27 + 5 unequal charges on the sphere S³ with the Riesz repulsion 1/r²

32 classical particles lie on the unit sphere in ℝ⁴: 27 of kind A with charge q = 1 and 5 of kind B with charge q = 6. A pair at chord distance r has the energy qq′ times 1/r². Enclose the lowest total energy E₀.

Bounds are rounded outwards (lower ones down, upper ones up). Unless stated otherwise, gaps come from the printed bounds.

With t = x·y = 1 − r²/2, two unit charges have f(t) = 1/(2 − 2t). The zonal polynomials of S³ are P₁ = t, P₂ = (4t² − 1)/3, P₃ = 2t³ − t, P₄ = (16t⁴ − 12t² + 1)/5, … By the addition theorem, Σ_ij z_i z_j P_k(t_ij) ≥ 0 for any weights z.

First take z = q. Then any h = Σ c_k P_k ≤ f with c₁, c₂, … ≥ 0 gives E₀ ≥ [3249c₀ − 207h(1)]/2, as Σq = 57 and Σq² = 207. That is the Delsarte–Yudin problem for M = 361/23 ≈ 15.696 equal particles. If their low multipoles vanished, a particle's partners would have Σ t^j = M⟨t^j⟩ − 1, with the uniform average ⟨t^j⟩, that is −1, 2.9239, −1, 0.962, −1, … The best h of degree m touches f at the nodes t of their Gauss or Radau rule, with weights w, and proves 103.5 Σ w f. The table uses the unrounded t and w.
m | t (w) | f(t) | lower bound
1 | −0.068 (14.7) | 0.4681 | 712
2 | −1 (2.69), 0.140 (12.01) | 0.2500, 0.5817 | 792.5
3 | −0.587 (6.16), 0.306 (8.54) | 0.3151, 0.7209 | 837.7
4 | −1 (0.45), −0.512 (6.2), 0.326 (8.05) | 0.2500, 0.3307, 0.7413 | 841.3

A single h touches f at the same t for all pairs, whatever their charges. Instead give pairs of the kinds a and b their own h_ab = c_ab + Σ G_k[a, b] P_k ≤ f. If the matrices G_k are positive semidefinite, each multipole term T_k = ½ Σ_ij q_i q_j G_k[a_i, a_j] P_k(t_ij) is nonnegative, and E is a constant plus Σ_pairs qq′(f − h_ab) + Σ T_k. A certificate of degree 4, checked in interval arithmetic, is
h_AA = 0.7073 + 0.99 P₁ + 0.903 P₂ + 0.663 P₃ + 0.291 P₄
h_AB = 0.6697 + 0.788 P₁ + 0.574 P₂ + 0.286 P₃ + 0.072 P₄
h_BB = 0.618 + 0.628 P₁ + 0.365 P₂ + 0.124 P₃ + 0.018 P₄
The G_k pass an exact positivity test, with determinants 0.00078, 0.00012, 0.00042, 5.4×10⁻⁵. The constant is qq′c_ab for each pair, less ½q² Σ_k G_k[a, a] for each particle:
E₀ ≥ 351 × 0.7073 + 810 × 0.6697 + 360 × 0.618 − 13.5 × 2.847 − 90 × 1.135 = 872.6148.

Semidefinite programs give the best certificates. The middle columns are the dual optimum's nearest shell with at least 0.05 partners, as t (partners), and are uncertified.
degree | A around A | A around B | B around B | lower bound | seconds
1 | 0.024 (26) | −0.065 (27) | −0.163 (4) | 714 | 0.08
2 | 0.281 (19.52) | 0.143 (23.63) | −0.022 (3.07) | 799.8 | 0.08
4 | 0.607 (9.91) | 0.329 (15.81) | 0.027 (2.82) | 873.1 | 0.1
5 | 0.653 (7.55) | 0.369 (15.18) | 0.005 (2.61) | 882.15 | 0.2
7 | 0.67 (6.1) | 0.416 (13.82) | 0.063 (1.51) | 887.66 | 0.2
12 | 0.671 (6.04) | 0.417 (13.85) | 0.063 (1.46) | 887.72 | 0.3
20 | 0.671 (6.05) | 0.417 (13.82) | 0.064 (1.47) | 887.73 | 0.8

The best of 800 numerical descents has its nearest pairs in these ranges (up to four in a row).
pairs | t (partners) | energy of all such pairs
A around A | 0.76 to 0.62 (5.33), 0.52 to 0.36 (2.44), 0.2 to −0.65 (16), −0.75 to −0.94 (2.22) | 244.908
A around B | 0.48 to 0.38 (12), 0.26 to 0.25 (1.2), −0.09 to −0.1 (1.2), −0.19 to −0.32 (7.2) | 491.692
B around B | 0.02 to −0.02 (2.4), −0.5 (1.2), −0.98 (0.4) | 153.103
So 887.73 ≤ E₀ ≤ 889.71. Relative to the correlation energy (the 631.3 saved over random positions), the gap is 7.7% with a single h of degree 4, and with matrices 28% at degree 1, 14% at 2, 2.6% at 4, 1.2% at 5, 0.32% at 7, 0.32% at 12 and 0.31% at 20.

From unrounded values, the last gap comes from f − h on AA pairs (33%), f − h on AB pairs (19%), T₄ (12%), T₆ (9%) and other terms, each no larger (27% in all). In the degree-20 certificate, the top eigenvectors of G₁, G₂, …, times the charges, weight a B 4.46, 3.34, 2.1, 0.81, −0.42, −1.47, −1.95 times as much as an A, against the charge ratio 6.